Temple's inequality for two electrons on a graph of five sites and seven bonds

The bonds ⟨ij⟩ are 1–2, 1–3, 1–4, 2–3, 2–4, 3–4, 4–5. An up and a down electron hop with amplitude −t, and have energy U on the same site and V on bonded sites. Enclose the lowest eigenvalue E₀ for
  (a) t = 2; U = −4; V = 3
  (b) t = 2 on 4–5, 3 on 1–2, 1–3, 2–3 and 1 elsewhere; U = 2; V = −4
  (c) t = 2 on 1–4, 2–4, 3–4 and 1 elsewhere; U = −8; V = 1

Bounds on energies and overlaps are rounded outwards (lower ones down, upper ones up). Percentages come from the rounded numbers as printed.

(a) Let ψ depend on the particles' sites, in the order named. No off-diagonal element is positive, so by Perron–Frobenius some ground state is nonnegative and has every symmetry. Up to the site permutations (1 2 3) and (1 2), and exchanging the electrons, the amplitudes (with their weights) are ψ₁ on [1,1] (3), ψ₂ on [1,2] (6), ψ₃ on [1,4] (6), ψ₄ on [1,5] (6), ψ₅ on [4,4] (1), ψ₆ on [4,5] (2), ψ₇ on [5,5] (1). The weight w counts the configurations that share an amplitude. H is symmetric for the squared norm Σ wψ², and ⟨H⟩ = Σ wψ(Hψ)/Σ wψ². On the amplitudes, H acts as
  (Hψ)₁ = −4ψ₁ − 8ψ₂ − 4ψ₃
  (Hψ)₂ = −4ψ₁ − ψ₂ − 4ψ₃
  (Hψ)₃ = −2ψ₁ − 4ψ₂ − ψ₃ − 2ψ₄ − 2ψ₅
  (Hψ)₄ = −2ψ₃ − 4ψ₄ − 2ψ₆
  (Hψ)₅ = −12ψ₃ − 4ψ₅ − 4ψ₆
  (Hψ)₆ = −6ψ₄ − 2ψ₅ + 3ψ₆ − 2ψ₇
  (Hψ)₇ = −4ψ₆ − 4ψ₇

Delete row and column 3. What is left maps (5, 3, 1, 1, 1, 1) to (−44, −23, −6, −8, −7, −8), so none of its levels is below the smallest entry-by-entry ratio of the second vector to the first (Barta). By interlacing, the second level of these equations is at least β = −44/5. Then ⟨(H − E₀)(H − β)⟩ ≥ 0 gives E₀ ≥ ⟨H⟩ − σ²/(β − ⟨H⟩), for a state of variance σ² with ⟨H⟩ < β (Temple), while E₀ ≤ ⟨H⟩.

ψ = (3, 2, 2, 1, 4, 1, 0) has Hψ = (−36, −22, −26, −10, −44, −11, −4), and
  ⟨ψ|ψ⟩ = 27 + 24 + 24 + 6 + 16 + 2 = 99
  ⟨ψ|Hψ⟩ = −324 − 264 − 312 − 60 − 176 − 22 = −1158
  ⟨Hψ|Hψ⟩ = 3888 + 2904 + 4056 + 600 + 1936 + 242 + 16 = 13642
So ⟨H⟩ = −1158/99 = −386/33 ≤ −11.6969 and σ² = 13642/99 − (1158/99)² ≈ 0.9789. In terms of the three sums, Temple's bound is (β⟨ψ|Hψ⟩ − ⟨Hψ|Hψ⟩)/(β⟨ψ|ψ⟩ − ⟨ψ|Hψ⟩), so E₀ ≥ [−(44/5)·(−1158) − 13642]/[−(44/5)·99 + 1158] = −8629/717 ≥ −12.0349.

ψ = (13, 8, 9, 3, 16, 4, 2) has Hψ = (−152, −96, −105, −38, −188, −42, −24), and
  ⟨ψ|ψ⟩ = 507 + 384 + 486 + 54 + 256 + 32 + 4 = 1723
  ⟨ψ|Hψ⟩ = −5928 − 4608 − 5670 − 684 − 3008 − 336 − 48 = −20282
  ⟨Hψ|Hψ⟩ = 69312 + 55296 + 66150 + 8664 + 35344 + 3528 + 576 = 238870
So ⟨H⟩ = −20282/1723 ≤ −11.7713 and σ² = 238870/1723 − (20282/1723)² ≈ 0.0719. Then E₀ ≥ [−(44/5)·(−20282) − 238870]/[−(44/5)·1723 + 20282] ≥ −11.7956. This state's squared overlap with the ground state is at least (β − ⟨H⟩)/(β − E₀) (Eckart), and so by the lower bound at least 0.991.

Hence −11.7956 ≤ E₀ ≤ −11.7713, a gap of 0.31% of the trial energy's depth below the best unsymmetrized configuration (at −4). Numerically (uncertified) E₀ ≈ −11.7766, so the lower bound has 78% of the slack.

(b) Now
  (Hψ)₁ = 2ψ₁ − 12ψ₂ − 2ψ₃
  (Hψ)₂ = −6ψ₁ − 10ψ₂ − 2ψ₃
  (Hψ)₃ = −ψ₁ − 2ψ₂ − 10ψ₃ − 2ψ₄ − ψ₅
  (Hψ)₄ = −2ψ₃ − 6ψ₄ − ψ₆
  (Hψ)₅ = −6ψ₃ + 2ψ₅ − 4ψ₆
  (Hψ)₆ = −3ψ₄ − 2ψ₅ − 4ψ₆ − 2ψ₇
  (Hψ)₇ = −4ψ₆ + 2ψ₇

Delete row and column 2. What is left maps (1, 4, 2, 3, 2, 1) to (−6, −48, −22, −26, −22, −6), so β = −12.

ψ = (3, 4, 2, 0, 1, 0, 0) has Hψ = (−46, −62, −32, −4, −10, −2, 0), and
  ⟨ψ|ψ⟩ = 27 + 96 + 24 + 1 = 148
  ⟨ψ|Hψ⟩ = −414 − 1488 − 384 − 10 = −2296
  ⟨Hψ|Hψ⟩ = 6348 + 23064 + 6144 + 96 + 100 + 8 = 35760
So ⟨H⟩ = −2296/148 = −574/37 ≤ −15.5135 and σ² = 35760/148 − (2296/148)² ≈ 0.9525. Then E₀ ≥ [−12·(−2296) − 35760]/[−12·148 + 2296] = −1026/65 ≥ −15.7847.

ψ = (12, 16, 9, 2, 3, 1, 0) has Hψ = (−186, −250, −141, −31, −52, −16, −4), and
  ⟨ψ|ψ⟩ = 432 + 1536 + 486 + 24 + 9 + 2 = 2489
  ⟨ψ|Hψ⟩ = −6696 − 24000 − 7614 − 372 − 156 − 32 = −38870
  ⟨Hψ|Hψ⟩ = 103788 + 375000 + 119286 + 5766 + 2704 + 512 + 16 = 607072
So ⟨H⟩ = −38870/2489 ≤ −15.6167 and σ² = 607072/2489 − (38870/2489)² ≈ 0.0202. Then E₀ ≥ [−12·(−38870) − 607072]/[−12·2489 + 38870] ≥ −15.6224. This state's squared overlap with the ground state is at least 0.998.

Hence −15.6224 ≤ E₀ ≤ −15.6167, a gap of 0.049% of the trial energy's depth below the best unsymmetrized configuration (at −4). Numerically E₀ ≈ −15.61819, so the lower bound has 74% of the slack.

(c) Now
  (Hψ)₁ = −8ψ₁ − 4ψ₂ − 4ψ₃
  (Hψ)₂ = −2ψ₁ − ψ₂ − 4ψ₃
  (Hψ)₃ = −2ψ₁ − 4ψ₂ − ψ₃ − ψ₄ − 2ψ₅
  (Hψ)₄ = −ψ₃ − 2ψ₄ − 2ψ₆
  (Hψ)₅ = −12ψ₃ − 8ψ₅ − 2ψ₆
  (Hψ)₆ = −6ψ₄ − ψ₅ + ψ₆ − ψ₇
  (Hψ)₇ = −2ψ₆ − 8ψ₇

Delete row and column 3. What is left maps (4, 1, 1, 2, 1, 2) to (−36, −9, −4, −18, −9, −18), so β = −9.

ψ = (2, 1, 1, 0, 3, 0, 0) has Hψ = (−24, −9, −15, −1, −36, −3, 0), and
  ⟨ψ|ψ⟩ = 12 + 6 + 6 + 9 = 33
  ⟨ψ|Hψ⟩ = −144 − 54 − 90 − 108 = −396
  ⟨Hψ|Hψ⟩ = 1728 + 486 + 1350 + 6 + 1296 + 18 = 4884
So ⟨H⟩ = −396/33 = −12 and σ² = 4884/33 − (396/33)² = 4. Then E₀ ≥ [−9·(−396) − 4884]/[−9·33 + 396] = −40/3 ≥ −13.3334.

ψ = (8, 3, 5, 1, 15, 2, 1) has Hψ = (−96, −39, −64, −11, −184, −20, −12), and
  ⟨ψ|ψ⟩ = 192 + 54 + 150 + 6 + 225 + 8 + 1 = 636
  ⟨ψ|Hψ⟩ = −2304 − 702 − 1920 − 66 − 2760 − 80 − 12 = −7844
  ⟨Hψ|Hψ⟩ = 27648 + 9126 + 24576 + 726 + 33856 + 800 + 144 = 96876
So ⟨H⟩ = −7844/636 = −37/3 ≤ −12.3333 and σ² = 96876/636 − (7844/636)² ≈ 0.2096. Then E₀ ≥ [−9·(−7844) − 96876]/[−9·636 + 7844] = −657/53 ≥ −12.3963. This state's squared overlap with the ground state is at least 0.981.

Hence −12.3963 ≤ E₀ ≤ −12.3333, a gap of 1.5% of the trial energy's depth below the best unsymmetrized configuration (at −8). Numerically E₀ ≈ −12.3544, so the lower bound has 67% of the slack.